Order of two Bloch levels at Γ in a tetragonal lattice with space group P4₂/ncm

A particle in the infinite continuum has H = −∇² + V, with

V = 2 C₁ + 0.6 C₂ + C₃
C₁ = cos x cos y cos z
C₂ = cos 2x + cos 2y
C₃ = sin 2x cos y sin z + cos x sin 2y sin z

The coordinates are the phases bᵢ·r of the cell's reciprocal basis, so ∇² = ∂x² + ∂y² + 1.5∂z², with energies in units of ħ²b₁²/2m. Reciprocal vectors G = (h, j, l) have integer entries, and |G|² = h² + j² + 1.5l².

At Bloch vector k = (0, 0, 0), sector A is even under (x, y, z) → (−x + π, y, z + π), and odd under (y, x, z) and (x + π, y + π, −z). Sector B is even under (−y + π, −x + π, z) and (x, −y + π, z + π), and odd under (−y, −x, −z). Bound their lowest levels, E_A and E_B, and Δ = E_B − E_A.

Bounds are rounded outwards (lower ones down, upper ones up), and each term in a sum's upper bound is rounded up. Percentages, and bounds on Δ for this V, come from the printed numbers.

Term by term V ≥ −(2×1 + 0.6×2 + 1×2) = −5.2, and subdividing the cell proves V ≥ v = −1.74.

Sector A has symmetrized waves of kinetic energy 1, 5, 6.5, …, of which five are needed.

function | kinetic energy t | mean square
f₁ = sin x − sin y | 1 | 1
f₂ = cos 2x sin y − sin x cos 2y | 5 | 1/2
f₃ = sin 2x cos y cos z − cos x sin 2y cos z | 6.5 | 1/4
f₄ = sin 3x − sin 3y | 9 | 1
f₅ = cos 3x cos y sin z − cos x cos 3y sin z | 11.5 | 1/4

C₁f₁ = (1/2) f₃
C₂f₁ = −(1/2) f₁ − f₂ + (1/2) f₄
C₃f₁ = −(1/2) f₅
Vf₁ = −0.3 f₁ − 0.6 f₂ + f₃ + 0.3 f₄ − 0.5 f₅

So f₁ has energy θ = 1 − 0.3 = 0.7, and squared couplings (after normalization) w₂ = 0.6²/2 = 0.18, w₃ = 1²/4 = 0.25, w₄ = 0.3² = 0.09 and w₅ = 0.5²/4 = 0.0625. Orthogonal to f₁, H ≥ t + v ≥ 5 − 1.74 = 3.26. By the Schur complement, any E below 3.26 with Σ w/(t + v − E) ≤ θ − E is a lower bound. At E = 0.55 the sum is 0.18/2.71 + 0.25/4.21 + 0.09/6.71 + 0.0625/9.21 ≤ 0.067 + 0.060 + 0.014 + 0.007 = 0.148, and θ − E = 0.15, so E_A ≥ 0.55. Temple's inequality, with variance Σw = 0.5825 and the second level at least 3.26, gives 0.7 − 0.5825/2.56 ≥ 0.47. V averages 0.3 in f₃, so f₁ + u f₃ has energy (0.7 + 0.5 u + 1.7 u²)/(1 + 0.25 u²), and u = −0.16 gives E_A ≤ 0.66.

Sector B starts at t = 1, 3.5, 5, …, of which seven are needed.

function | t | mean square
g₁ = sin x + sin y | 1 | 1
g₂ = cos x cos y sin z | 3.5 | 1/8
g₃ = cos 2x sin y + sin x cos 2y | 5 | 1/2
g₄ = sin 2x cos y cos z + cos x sin 2y cos z | 6.5 | 1/4
g₅ = sin 3x + sin 3y | 9 | 1
g₆ = sin 2x sin 2y sin z | 9.5 | 1/8
g₇ = cos 3x cos y sin z + cos x cos 3y sin z | 11.5 | 1/4

C₁g₁ = (1/2) g₄
C₂g₁ = −(1/2) g₁ + g₃ + (1/2) g₅
C₃g₁ = g₂ + g₆ − (1/2) g₇
Vg₁ = −0.3 g₁ + g₂ + 0.6 g₃ + g₄ + 0.3 g₅ + g₆ − 0.5 g₇

Here θ = 1 − 0.3 = 0.7, and w₂ = 1²/8 = 0.125, w₃ = 0.6²/2 = 0.18, w₄ = 1²/4 = 0.25, w₅ = 0.3² = 0.09, w₆ = 1²/8 = 0.125 and w₇ = 0.5²/4 = 0.0625. E must stay below 3.5 − 1.74 = 1.76. At E = 0.44 the sum is 0.125/1.32 + 0.18/2.82 + 0.25/4.32 + 0.09/6.82 + 0.125/7.32 + 0.0625/9.32 ≤ 0.095 + 0.064 + 0.058 + 0.014 + 0.018 + 0.007 = 0.256, and θ − E = 0.26, so E_B ≥ 0.44. Temple's inequality, with variance Σw = 0.8325, gives 0.7 − 0.8325/1.06 ≥ −0.09. V averages 0.6 in g₂, so g₁ + u g₂ has energy (0.7 + 0.25 u + 0.5125 u²)/(1 + 0.125 u²), and u = −0.29 gives E_B ≤ 0.67.

So far −0.22 ≤ Δ ≤ 0.12, which leaves the order open. Now let P project on a sector's n functions of least kinetic energy, listed above or not. Ritz's upper bound ignores the rest. Schur's lower bound keeps the couplings to them, but lowers V to −1.74 among them. Aronszajn's lowers W = V + 1.74 ≥ 0 to WP(PWP)⁻¹PW, and also bounds the second level, which Temple's inequality needs.

sector | n | Ritz (upper) | Schur | Aronszajn | Temple | (upper − best lower)/splitting | time
A | 1 | 0.70 | 0.55 | 0.56 | 0.48 | 303% | 4 ms
A | 3 | 0.621 | 0.604 | 0.605 | 0.589 | 35% | 4 ms
A | 7 | 0.6127 | 0.6067 | 0.6069 | 0.5985 | 13% | 4 ms
A | 16 | 0.607826 | 0.607786 | 0.607787 | 0.607613 | 0.084% | 5 ms
A | 36 | 0.60779051 | 0.60779033 | 0.60779033 | 0.60778900 | 0.00039% | 7 ms
B | 1 | 0.70 | 0.44 | 0.48 | 0.00 | 477% | 4 ms
B | 3 | 0.625 | 0.536 | 0.542 | 0.457 | 180% | 4 ms
B | 7 | 0.590 | 0.554 | 0.555 | 0.504 | 76% | 4 ms
B | 16 | 0.56198 | 0.56159 | 0.56160 | 0.55989 | 0.82% | 5 ms
B | 37 | 0.561646 | 0.561634 | 0.561634 | 0.561548 | 0.026% | 7 ms
B | 84 | 0.56163485 | 0.56163483 | 0.56163483 | 0.56163468 | 4.3×10⁻⁵% | 16 ms

Hence −0.04615568 ≤ Δ ≤ −0.04615548, and B is lower. Among all the levels at this k (uncertified), E_A is band 3 and E_B is band 2.

First-order perturbation theory gives Δ = 0, missing the splitting. Second order gives 0.7 − 0.18/4 − 0.25/5.5 − 0.09/8 − 0.0625/10.5 ≈ 0.59234 for A, which is provably too low, by about 33% of |Δ|. For B it gives 0.7 − 0.125/2.5 − 0.18/4 − 0.25/5.5 − 0.09/8 − 0.125/8.5 − 0.0625/10.5 ≈ 0.52764, which is provably too low, by about 74% of |Δ|.

By Hellmann–Feynman, ⟨C⟩ is a level's slope in that term's amplitude. The means in the converged states are uncertified, and the last column is proved.

term | mean in f₁ | in state A | in g₁ | in state B | Δ without the term
C₁ | 0 | −0.03 | 0 | −0.03 | [−0.0452, −0.0451]
C₂ | −1/2 | −0.66 | −1/2 | −0.63 | [−0.0666, −0.0665]
C₃ | 0 | −0.01 | 0 | −0.10 | [−0.000001, 0.000001]